Electrons at fillings 1/4, 3/8 and 3/5 of a Landau level that is 90% n = 1 and 10% n = 0, between two metal gates

Spin-polarized electrons on the infinite plane are confined to a Landau level that is 90% n = 1 and 10% n = 0, with ν particles per flux quantum. Lengths are in magnetic lengths ℓ, and energies in e²/ℓ. Metal planes lie at distance 1 on both sides. The pair potential is v(r) = Σⱼ (−1)ʲ/√(r² + 4j²), summed over all integers j, with transform v̂(k) = 2π tanh(k)/k. The level's form factor is F = 1 − (9/20)x, with x = k². We bound ε, the least interaction energy per particle less the uniform mean field, in this projected model.

Bounds are rounded outwards: lower ones and their terms down, and upper ones (the trial states' energies) up. Gaps and percentages come from the printed numbers.

The guiding centres Rⱼ have a structure factor s = ⟨|Σⱼ exp(ik·Rⱼ)|²⟩/N ≥ 0, averaged over angles and without the mean density's peak. Write x = k² and [f] = ∫s f exp(−x/2) dx. A particle has on average aₘ = 2ν − 2(−1)ᵐ + [Lₘ] ≥ 0 partners of relative angular momentum m, with Laguerre's Lₘ(x). The statistics make aₘ = 0 for even m. Pairs of holes can't be negative in number either, so aₘ ≥ 8 − 4/ν for odd m. With U = (1 − (9/20)x)² v̂/(4π), ε = ε₀ + [U]/2, where ε₀ = −½∫U exp(−x/2) dx = −0.22346, rounded down. Since s ≥ 0, any W ≤ U has [W] ≤ [U]. A certificate is a W whose moment the constraints bound from below. Interval arithmetic proves each inequality for all x > 0.

Those are the pair constraints. For three-fermion operators O, ⟨O†O + OO†⟩ ≥ 0 gives matrix conditions on the same unknowns. T2 is for a pair with odd m and a hole with angular momentum j about it, up to some m + j. Its diagonal is aₘ/4 + [ψ] ≥ 1, where ψ = 2(i!/(i + l)!) xˡ Lᵢ⁽ˡ⁾(x)² exp(−x/2), i = min(m, j) and l = |m − j|. T1 is for three particles, up to some total angular momentum, and starts with 3a₁ + a₃ ≥ 16 − 16/(3ν).

ν = 1/4. Use T2 for m = 1 and j = 2, with ψ = x(2 − x)² exp(−x/2).
W = 0.1169L₀ + 0.036325L₁ + 0.0753L₂ + 0.0065L₃ + 0.0233ψ = 0.235025 − 0.206425x + 0.0948x²/2 − 0.0065x³/6 + 0.0233ψ ≤ U

x | 0.5 | 1 | 2 | 4 | 6.9 | 10.3 | 15
U | 0.2586 | 0.1152 | 0.0031 | 0.1542 | 0.8347 | 2.052 | 4.265
W | 0.1639 | 0.0890 | 0.0031 | 0.1488 | 0.8341 | 2.050 | 4.180

So [W] = 0.32205 − 0.47005ν + 0.0305a₁ + 0.0065a₃ + 0.0233(a₁/4 + [ψ] − 1), and ε ≥ −0.22346 + 0.10226 = −0.12120.

ν = 3/8. Use T2 for m = 1 and j = 2, with ψ = x(2 − x)² exp(−x/2). The optimum with pair constraints alone violates it, with a₁/4 + [ψ] = 0.726.
W = 0.1008L₀ + 0.024575L₁ + 0.0737L₂ + 0.0068L₃ + 0.0167ψ = 0.205875 − 0.192375x + 0.0941x²/2 − 0.0068x³/6 + 0.0167ψ ≤ U

x | 0.5 | 1 | 2 | 2.7 | 4 | 8 | 15
U | 0.2586 | 0.1152 | 0.0031 | 0.0131 | 0.1542 | 1.187 | 4.265
W | 0.1359 | 0.0695 | 0.0003 | 0.0129 | 0.1528 | 1.186 | 4.105

So [W] ≥ 0.16063 + 0.0167(a₁/4 + [ψ] − 1) + 0.0068(3a₁ + a₃ − 16/9), and ε ≥ −0.22346 + 0.08031 = −0.14315.

ν = 3/5. Use T2 for m = 1 and j = 2, with ψ = x(2 − x)² exp(−x/2). The optimum with pair constraints alone violates it, with a₁/4 + [ψ] = 0.807.
W = 0.107L₀ + 0.0275L₁ + 0.076L₂ + 0.008L₃ + 0.014ψ = 0.2185 − 0.2035x + 0.1x²/2 − 0.008x³/6 + 0.014ψ ≤ U

x | 0.5 | 1 | 2.5 | 4 | 7.7 | 10 | 15
U | 0.2586 | 0.1152 | 0.0045 | 0.1542 | 1.086 | 1.930 | 4.265
W | 0.1413 | 0.0722 | 0.0039 | 0.1495 | 1.082 | 1.911 | 3.936

So [W] ≥ 0.10368 + 0.014(a₁/4 + [ψ] − 1) + 0.008(3a₁ + a₃ − 64/9), and ε ≥ −0.22346 + 0.05184 = −0.17162.

Upper bounds come from Hartree–Fock states. Uniform occupation gives νε₀, and each density wave adds its direct energy less its exchange. Laughlin's 1/p state has aₘ = 0 for m < p, so its energy is at most the largest that the constraints then allow. One crystal with nearly the same aₘ as another is left out.

State | ν = 1/4 | ν = 3/8 | ν = 3/5
uniform occupation | −0.0558 | −0.0837 | −0.1340
stripes | −0.0929 (period 4.7) | −0.1191 (period 4.5) | −0.1569 (period 4.5)
triangular Wigner crystal | −0.1045 | −0.1234 | −0.1587 (of holes)
triangular crystal of 2-particle bubbles | −0.0762 | −0.1171 | −0.1564 (of holes)
Laughlin fluid | −0.0584 (1/3 with quasiholes) | – | –
triangular crystal of 3-particle bubbles | – | −0.1000 | −0.1464 (of holes)
domains of Laughlin's 1/3 and 2/3 | – | −0.0976 | −0.1401

Optimized lower bounds follow, first from the pair constraints up to a given m, and last with one group of them left out.

Constraints | ν = 1/4 | ν = 3/8 | ν = 3/5 | Time
s ≥ 0 alone | −0.2235 | −0.2235 | −0.2235 | –
m ≤ 1 | −0.2235 | −0.2235 | −0.2235 | 0.03 s
m ≤ 3 | −0.1225 | −0.1504 | −0.1771 | 0.04 s
m ≤ 5 | −0.1180 | −0.1485 | −0.1756 | 0.06 s
m ≤ 7 | −0.1180 | −0.1485 | −0.1756 | 0.1 s
m ≤ 11 | −0.1177 | −0.1469 | −0.1745 | 0.09 s
m ≤ 15 | −0.1174 | −0.1464 | −0.1743 | 0.1 s
m ≤ 19 | −0.1173 | −0.1463 | −0.1742 | 0.2 s
pairs and T1 to 15 | −0.1173 | −0.1430 | −0.1702 | 0.2 s
pairs and T2 to 4 | −0.1173 | −0.1444 | −0.1729 | 0.2 s
pairs and T2 to 10 | −0.1164 | −0.1356 | −0.1672 | 0.6 s
pairs and T1 to 15 and T2 to 16 | −0.1146 | −0.1349 | −0.1668 | 1 s
m ≤ 19 without the statistics' zeros | −0.1177 | −0.1496 | −0.1767 | –
m ≤ 19 without aₘ ≥ 0 | −0.1311 | −0.1465 | −0.1742 | –
m ≤ 19 without hole pairs | – | – | −0.1742 | –

With gaps relative to the best trial state's gain over uniform occupation:
At ν = 1/4, −0.1146 ≤ ε ≤ −0.1045 (21%); T1 and T2 close 21% of the gap that pairs leave.
At ν = 3/8, −0.1349 ≤ ε ≤ −0.1234 (29%); T1 and T2 close 50% of the gap that pairs leave.
At ν = 3/5, −0.1668 ≤ ε ≤ −0.1587 (33%); T1 and T2 close 48% of the gap that pairs leave.

The first amplitudes at the relaxations' optima are uncertified, and 0 means under 0.0005.

m | 1 | 3 | 5 | 7
pseudopotential Vₘ | 0.0907 | 0.0370 | 0.00746 | 0.00206
ν = 1/4: aₘ with pair constraints | 0 | 0 | 0.60 | 5.27
with T1 and T2 | 0 | 0 | 2.14 | 1.75
in the best trial state | 0.06 | 0.54 | 1.42 | 1.78
ν = 3/8: aₘ with pair constraints | 0.45 | 0 | 5.15 | 1.50
with T1 and T2 | 0.28 | 1.50 | 2.63 | 1.61
in the best trial state | 0.46 | 1.80 | 2.13 | 1.34
ν = 3/5: aₘ with pair constraints | 1.75 | 1.36 | 4.79 | 2.39
with T1 and T2 | 1.62 | 2.40 | 3.12 | 2.47
in the best trial state | 1.72 | 2.67 | 2.74 | 2.19